Density-matrix bounds for H₂NOH and H₂NO at infinite separation

A is hydroxylamine (H₂NOH). The model geometry is Cs, with these bond lengths in Å: N–O 1.41; N–H1, N–H2 1.02; O–H3 0.96. Angles: H1–N–O 105°, H3–O–N 104°. Dihedral: H1–N–O–H3 124°. H_A is its Coulomb Hamiltonian in the natural orbitals of a ¹A′ CASSCF(6,6)/def2-SVP solution (Cs labels), with 6 inner orbitals (5 a′, 1 a″) kept full. It is counted from the determinant with occupations |222000⟩, at −130.8832 hartree.
1 (a′): mixed; O 2p 29%, N 2p 26%, H1/H2 1s 18%
2 (a′): mixed; O 2p 35%, N 2p 26%, H3 1s 17%
3 (a″): σ(N–H); N 2p 59%, H1/H2 1s 39%
4 (a′): σ*(N–H); H1/H2 1s 53%, N 2s 21%, non-valence 10%
5 (a″): σ*(N–H); H1/H2 1s 58%, N 2p 35%
6 (a′): σ*(O–H3); H3 1s 60%, O 2p 22%

B is the aminoxyl radical (H₂NO). The model geometry is Cs, with these bond lengths in Å: N–O 1.26; each N–H 1.02. Angles: H1–N–H2 118°, H1–N–O 120°. H_B is its Coulomb Hamiltonian in the natural orbitals of a ²A′ CASSCF(5,4)/def2-SVP solution (Cs labels), with 6 inner orbitals (4 a′, 2 a″) kept full. It is counted from the determinant with occupations |2210⟩, at −130.2830 hartree.
7 (a′): π(N–O); N 2p 64%, O 2p 35%
8 (a′): σ(N–O); O 2p 55%, N 2p 36%
9 (a′): π*(N–O); O 2p 65%, N 2p 34%
10 (a′): σ*(N–O); O 2p 36%, N 2p 33%

E is the lowest energy, in millihartree (mEh), of H = H_A + H_B with 11 electrons, in any spin and shared in any way between these fixed orbitals. This finite model is defined by its integrals in double precision, and its lower bounds say nothing about the continuum. Does a lower bound for the whole equal the sum of those for the parts?

Energy bounds are rounded outwards (lower ones down, upper ones up). The gaps and percentages that follow come from the printed numbers.

⟨H⟩ is linear in the one- and two-electron density matrices (the moments), so its minimum under conditions that every state obeys is a lower bound, here certified in interval arithmetic. The minimizing moments are called the optimum. With annihilators a, occupations n = a†a and their total N, ⟨Y†Y⟩ ≥ 0 for any linear combination Y of monomials aa (D), a†a† (Q) or a†a (G). For aaa (T1) or a†aa (T2), the three-electron terms cancel in ⟨Y†Y + YY†⟩ ≥ 0. T2′ is ⟨Y†Y + CC†⟩ ≥ 0, where C is of type a†aa and Y adds single annihilators to it.

With 6 electrons, A's lowest singlet has the leading weights |222000⟩ 0.969, |220020⟩ 0.0053, |112002⟩ 0.0047, |121110⟩ 0.0044. With 5 electrons, B's lowest doublet has the leading weights |2210⟩ 0.9786, |1121⟩ 0.0132, |2012⟩ 0.0077, |0212⟩ 0.0004. H conserves N_A, the number of electrons on A, so each part can be bounded alone at each charge, by DQG from below and full CI from above.
N_A | charges | spins of the trial states | E_A in | E_B in | sum in
4 | H₂NOH²⁺ + H₂NO²⁻ | 1, 1/2 | [1594.6, 1599.6] | [1531.6, 1531.7] | [3126.2, 3131.3]
5 | H₂NOH⁺ + H₂NO⁻ | 1/2, 0 | [565.2, 569.7] | [156.8, 156.9] | [722.0, 726.6]
6 | H₂NOH + H₂NO | 0, 1/2 | [−67.638, −66.287] | [−44.609, −42.638] | [−112.247, −108.925]
7 | H₂NOH⁻ + H₂NO⁺ | 1/2, 0 | [652.0, 660.7] | [288.2, 292.2] | [940.2, 952.9]
8 | H₂NOH²⁻ + H₂NO²⁺ | 0, 1/2 | [1693.0, 1699.1] | [1362.7, 1365.2] | [3055.7, 3064.3]
By the same method, the other splits lie above 6097. So −112.247 ≤ E ≤ −108.925, and this model's lowest split is H₂NOH + H₂NO. T1 and T2′ on each part raise the lower bound to −109.082. The trial energy of H₂NOH⁺ + H₂NO⁻ is 835.525 mEh higher. This transfer energy is not the real species', since the orbitals were optimized for H₂NOH + H₂NO, and favour those charges. The correlation energy, −E, is thus 108.925 mEh.

Now bound all 10 orbitals together, with spin-averaged moments and only ⟨X(N − 11)⟩ = 0 for X = 1 or a†a. The integer cuts are ⟨(N_A − j)(N_A − j − 1)⟩ ≥ 0 for whole j, which hold since no integer lies between j and j + 1. Gaps are to the numerically exact trial energy, −108.925. The last four columns are rounded, uncertified moments of each optimum.
conditions | E ≥ | gap over correlation energy | seconds | ⟨N_A⟩ | its variance | ⟨H_A⟩ | ⟨H_B⟩
DQ | −2919 | 2580% | 0.3 | 7.000 | −12.000 | −972.7 | −1945.9
DQ, and variance ≥ 0 | −353 | 224% | 0.3 | 6.000 | 0.000 | −183.7 | −169.1
DQG | −112.62 | 3.4% | 0.5 | 6.000 | 0.001 | −67.6 | −45.0
DQG+T1 | −110.207 | 1.2% | 1.4 | 6.000 | 0.000 | −66.5 | −43.7
DQG, plus T1 and T2′ on each part | −109.245 | 0.29% | 1.0 | 6.000 | 0.000 | −66.3 | −42.9
DQG+T1+T2′ | −109.083 | 0.15% | 11 | 6.000 | 0.000 | −66.3 | −42.8
DQG and integer cuts | −112.62 | 3.4% | 0.4 | 6.000 | 0.001 | −67.6 | −45.0
DQG+T1+T2′ and integer cuts | −109.083 | 0.15% | 10 | 6.000 | 0.000 | −66.3 | −42.8

DQ allows a negative variance, which G forbids with Y = N_A − 7.000. Variance ≥ 0 alone brings 91% of G's gain. DQG on the whole is 0.373 mEh (0.34% of the correlation energy) below DQG on the parts. Its occupations are 1.98, 1.98, 1.98, 0.02, 0.02, 0.02, 1.98, 1.97, 1.02, 0.03, against 1.98, 1.98, 1.98, 0.02, 0.02, 0.02, 1.99, 1.97, 1.01, 0.03 in Ψ, the product of the two trial states, each averaged over its spin. The line through B's lower bounds at 5 and 6 electrons passes under those at every other charge, shown or not, so H_B ≥ −44.609 + 201.409(N_B − 5). At ⟨N_B⟩ − 5 = 0.0002 that asks for −44.6, and the optimum's −45.0 breaks it.

The DQ optimum violates G within one part, for example on orbitals 3 [A: σ(N–H)], 5 [A: σ*(N–H)] and 6 [A: σ*(O–H3)]. Take Y₁ = a†₃↑a₆↑ and Y₂ = a†₅↑a₆↑.
rounded mean of | Ψ | DQ
Y₁†Y₁ = (1−n₃↑)n₆↑ = n₆↑ − n₃↑n₆↑ | 0.000 | 0.050
Y₂†Y₂ = (1−n₅↑)n₆↑ = n₆↑ − n₅↑n₆↑ | 0.010 | −0.003
Y₁†Y₂ = −n₆↑a†₅↑a₃↑ | 0.000 | −0.447
The last column's −0.003 for Y₂ is already impossible, and the cross term makes it worse. For Y = Y₁ + Y₂, ⟨Y†Y⟩ = 0.050 − 0.003 − 2×0.447 = −0.847, against 0.010 in Ψ. Adding this 2×2 block gains next to nothing.